Coupled CH₃ tops in cis-2,3-dimethyloxirane

In cis-2,3-dimethyloxirane (SMILES C[C@@H]1O[C@@H]1C), top 1 is a CH₃ on C and top 2 a CH₃ on C. Let φᵢ be top i's angle from the potential's minimum, right-handed about the bond that points out to it. With pᵢ = −i∂/∂φᵢ, yᵢ = 1 − cos 3φᵢ and sᵢ = sin 3φᵢ, the model on the torus is, in cm⁻¹,

H = 5.46p₁² + 5.46p₂² + 0.03p₁p₂ + 286y₁ + 286y₂ + 52y₁y₂ − 34s₁s₂.

The potential was fitted to MP2/def2-TZVP energies of relaxed structures (rms error 10 cm⁻¹), and the kinetic terms come from the moments of inertia; the rounded numbers define H. Each pᵢ is conserved modulo 3. Let E(σ₁,σ₂) be the lowest level with pᵢ ≡ σᵢ, and bound E(0,0), E(1,0), E(1,1) and E(1,−1) well enough to order them. All claims are about this model, not about experiment.

Bounds, including derived ones and the separated tops' levels, are rounded outwards (lower ones down, upper ones up), unless marked ≈. The percentage comes from the printed numbers.

First separate the tops, using 0.03p₁p₂ ≥ −0.015(p₁² + p₂²), 52y₁y₂ ≥ 0 and −34s₁s₂ ≥ −17(s₁² + s₂²). Then H ≥ h₁ + h₂, with h₁ = 5.445p₁² + 286y₁ − 17s₁² and h₂ the same for top 2. Plane waves with a bounded tail give their two lowest levels from below: h₁ has 76.491 and 224.611 for σ = 0, and 76.493 and 224.539 for σ = ±1. The sum of the two tops' lowest levels bounds a sector's lowest level. The smaller sum with one top excited, β, bounds its next level.

sector | separable bound | β
(0,0) | 152.982 | 301.102
(1,0) | 152.984 | 301.03
(1,1) | 152.986 | 301.032
(1,−1) | 152.986 | 301.032

Against the upper bound E(0,0) ≤ 162.154303 found below, this is 9.17 too low (5.7% of E(0,0), in 300 ms), whereas the product state closest to the last Ritz vector below gives E(0,0) ≤ 162.37, 0.22 higher. Switching on one coupling at a time (uncertified), 0.03p₁p₂ moves the level by −0.00015 and leaves a slack of 0.21; 52y₁y₂ moves the level by 1.1 and leaves a slack of 1.1; −34s₁s₂ moves the level by −0.20 and leaves a slack of 7.9.

In waves with pᵢ = σᵢ + 3kᵢ, the diagonal is the kinetic energy plus 624, and the elements for a step in (p₁, p₂) are −169 for ±(3, 0), −169 for ±(0, 3), 21.5 for ±(3, 3) and 4.5 for ±(3, −3). Keep |kᵢ| ≤ M. The Ritz vector's mean and variance, evaluated exactly, go into Temple's inequality with β. In the table it first beats the separable bound at M = 3, where it is 162.320 − 157.31/(301.102 − 162.320) ≈ 161.19 for E(0,0). Differences between sectors are taken before the levels' bounds are rounded.

M | E(0,0) | E(1,0) − E(0,0) | E(1,1) − E(1,−1) | time
1 | [−26, 219] | [−255, 248] | [−273, 273] | 7 ms
2 | [146, 167] | [−22, 22] | [−25, 25] | 20 ms
3 | [161.1, 162.4] | [−1.4, 1.3] | [−1.9, 1.9] | 20 ms
4 | [162.130, 162.157] | [−0.038, 0.030] | [−0.06, 0.06] | 40 ms
5 | [162.15403, 162.15433] | [0.00092, 0.00172] | [−0.0008, 0.0008] | 60 ms
6 | [162.154301, 162.154303] | [0.0014112, 0.0014162] | [−5.0×10⁻⁶, 5.0×10⁻⁶] | 90 ms
7 | [162.154302, 162.154303] | [0.0014144, 0.0014145] | [−2.2×10⁻⁸, 1.6×10⁻⁸] | 200 ms
8 | [162.154302, 162.154303] | [0.0014144, 0.0014145] | [−2.979×10⁻⁹, −2.893×10⁻⁹] | 200 ms
9 | [162.154302, 162.154303] | [0.0014144, 0.0014145] | [−2.9359×10⁻⁹, −2.9357×10⁻⁹] | 200 ms

The sign of E(1,0) − E(0,0) is fixed at M = 5 and the sign of E(1,1) − E(1,−1) is fixed at M = 8. The last row's bounds also put E(1,1) − E(1,0) in [0.0014144, 0.0014145], so the order in cis-2,3-dimethyloxirane is E(0,0) < E(1,0) < E(1,1) < E(1,−1). The splitting E(1,0) − E(0,0) is 42.402 to 42.406 MHz. For independent tops the splittings would add; here the mean of E(1,±1) departs from that by an amount in [2.91×10⁻⁸, 2.92×10⁻⁸]. Alone, and uncertified, 0.03p₁p₂ would make E(1,1) − E(1,−1) equal to 2.0×10⁻⁹, and −34s₁s₂ to 8.8×10⁻¹¹.

Gaps and ratios use the printed bounds unless stated. Intermediate decimals and uncertified values are each rounded from full precision. The conclusions use the row M = 9.